O(3) quantum rotors on the hyperkagome lattice

Each site of the infinite hyperkagome lattice (corner-sharing triangles in three dimensions) has a unit vector n with 3 components, whose squared angular momentum L² has levels l(l + 1). A site has 4 neighbours.
H = ½ Σ L_i² − ¼ Σ_⟨ij⟩ n_i·n_j.
Bound the ground-state energy per site, e.

Bounds are rounded outwards (lower ones down, upper ones up). Gaps come from the printed bounds.

Write the coupling as −½n·γn, where the matrix γ has 1/4 on bonds. Then −1 ≤ γ ≤ 1, and dropping L² gives e ≥ −1/2. Next give each bond the share |γ_ij| of its ends' kinetic energy. Its ground state is rotation invariant, and there it is |γ_ij| times the pendulum L² − cos θ, with cos θ = n_i·n_j, which is tridiagonal on the zonal harmonics C_l, since cos θ C_l = ((l + 1)C_(l+1) + l C_(l−1))/(2l + 1). Its off-diagonal entries are negative, so putting any positive numbers in place of the C_l bounds it by the least ratio of a row's value to its C_l. Successive ratios C_l/C_(l−1) = 0.158, 0.072, 1, 1, … give at least −0.158. The shares add up to ½ per site, so e ≥ −0.079.

Completing a square gives L_i² ≥ div F_i − F_i² for any tangent field F_i. For a matrix B = b(γ), let F_i be the part of (Bn)_i tangent to the sphere, and s = n_i·(Bn)_i. Then L_i² ≥ 2(B_ii − s) + s² − (Bn)_i², and s² − 2s ≥ −1. What is left of H is a quadratic form in unit vectors, which its extreme eigenvalue bounds, so
e ≥ tr b − 1/2 − ½ max(b² + γ),
with the trace taken per site and the maximum over −1 ≤ γ ≤ 1. Closed walks give tr γ² = 4/4² = 1/4, tr γ³ = 4/4³ = 1/16, tr γ⁴ = 28/4⁴, tr γ⁵ = 60/4⁵ and tr γ⁶ = 260/4⁶, while tr γ = 0.
b = 1.16 − 0.431γ has tr b = 1.16 and b² + γ = 1.3456 + 0.00008γ + 0.185761γ² ≤ 1.5315, so e ≥ −0.106.
b = 1.142 − 0.461γ − 0.123γ² has tr b = 1.11125 and b² + γ = 1.304164 − 0.052924γ − 0.068411γ² + 0.113406γ³ + 0.015129γ⁴ ≤ 1.3115, so e ≥ −0.045.
b = 1.129 − 0.446γ − 0.113γ² − 0.046γ³ has tr b ≈ 1.09788 and b² + γ = 1.274641 − 0.007068γ − 0.056238γ² − 0.003072γ³ + 0.053801γ⁴ + 0.010396γ⁵ + 0.002116γ⁶ ≤ 1.2749, so e ≥ −0.040.
The spherical model's b = √(1.22 − γ) has tr b ≥ 1.0752 by Gauss quadrature, so e ≥ −0.035.

From above, independent rotors with |ψ|² = exp(κ cos θ) have ⟨cos θ⟩ = m(κ) = coth κ − 1/κ and energy ¼κm − ½m². No κ that was tried goes below 0. Let h = γn. The Jastrow state |ψ|² = exp(½β Σ n·h) has, by parts, the energy (¼β − ½)⟨n·h⟩. Take β = 0.94. Given the neighbours, n·h has the mean |h|m(β|h|). As m(x)/x falls, |h| ≤ 1, and ⟨h²⟩ ≥ 1/4 by Griffiths' inequality, ⟨n·h⟩ ≥ ¼m(0.94) ≥ 0.07407, and e ≤ −0.019. If |ψ|² is the distribution of the directions of correlated Gaussian vectors, the bound is only −0.016.

The table collects the lower bounds, by the degree of b. Gaps to −0.019 are relative to the best trial state's |e|, 0.019.
method | e ≥ | gap | seconds
single bonds | −0.079 | 316% | –
degree 1 | −0.106 | 458% | 0.006
degree 2 | −0.045 | 137% | 0.009
degree 3 | −0.040 | 111% | 0.01
degree 5 | −0.036 | 89% | 0.01
degree 8 | −0.035 | 84% | 0.04
square root | −0.035 | 84% | 0.1
So −0.035 ≤ e ≤ −0.019. Second-order perturbation theory gives −(2 × 1/16)/6 ≈ −0.021, which isn't excluded. Spin waves give −1/2 + 0.954 ≈ 0.45, above a trial state.

With N components, the coupling scaled as N(N − 1), and the better lower bound's gap relative to the size of the upper bound:
N | factor | e ≥ (bonds) | e ≥ (square root) | e ≤ | state | gap
2 | 1/3 | −0.0268 | −0.0159 | −0.0066 | Jastrow | 141%
5 | 10/3 | −0.261 | −0.096 | −0.064 | Jastrow | 50%
9 | 12 | −0.932 | −0.307 | −0.240 | Gaussian | 28%
16 | 40 | −3.080 | −0.964 | −0.843 | Gaussian | 14%
32 | 496/3 | −12.692 | −3.846 | −3.600 | Gaussian | 6.8%